Bound states of a waveguide junction with four leads

· ↑ · ·
· A B ·
← C D →
· · ↓ ·

The lettered columns are 3 and 3 wide, and the rows, from the top, 2 and 3 high. Each arrow continues its row or column to infinity. With hard walls, bound the eigenvalues λₙ of −∇² below the continuum.

Bounds are rounded outwards (lower ones down, upper ones up). Gaps and binding energies come from the printed numbers.

The leads are 3 wide, so the continuum's edge is π²/9 = 1.096623. Cutting off the leads and separating these pieces, with Neumann conditions on all sides that aren't entirely wall, can only lower any level that lies below the edge:

piece | size | hard on | levels/π²
AB | 6×2 | left, right | (1/6)² + 0 = 1/36; too high: (1/3)² + 0 = 1/9
CD | 6×3 | no side | 0 + 0 = 0; (1/6)² + 0 = 1/36; too high: 0 + (1/3)² = 1/9

With three values below 1/9, at most three levels lie there. Hard walls around ABCD (6×5, with 61/900) prove at least one.

Cut each lead off. A hard wall at the cut raises the levels. A Robin wall with the coefficient κ = √(t − ε), where t is that lead's threshold, can only lower any level that lies below the energy ε. With ε at the edge, finite elements (Lehmann–Goerisch from below, Ritz from above) bracket the count:

lead kept, in widths | Robin levels ≥ | hard levels ≤ | count | time
0 | 0.2807, 0.6331, 1.205 | 0.6690, 1.492 | 1 to 2 | 0.2 s
1/2 | 0.4971, 0.8759, 1.171 | 0.5256, 1.026, 1.434 | 2 | 0.4 s
3/2 | 0.5108, 0.9226, 1.127 | 0.5112, 0.9336, 1.230 | 2 | 0.2 s

Putting ε at each level gives the lower bounds below, and trial tails that decay at the rate κ give the upper ones. Binding is the edge minus the upper bound.

n | κ | lower | upper | binding/edge | gap/binding
1 | 0.7651 | 0.510974 | 0.510980 | 53.4% | 0.0010%
2 | 0.4108 | 0.927786 | 0.927806 | 15.4% | 0.012%

So exactly two levels lie below the edge. The maps give the trial probabilities in percent (uncertified), with the sign of ψ, or ± where both signs matter.

n = 1, with 6% in the leads:
15 11
28 40

n = 2, with 32% in the leads:
−16  ±2
−18 +32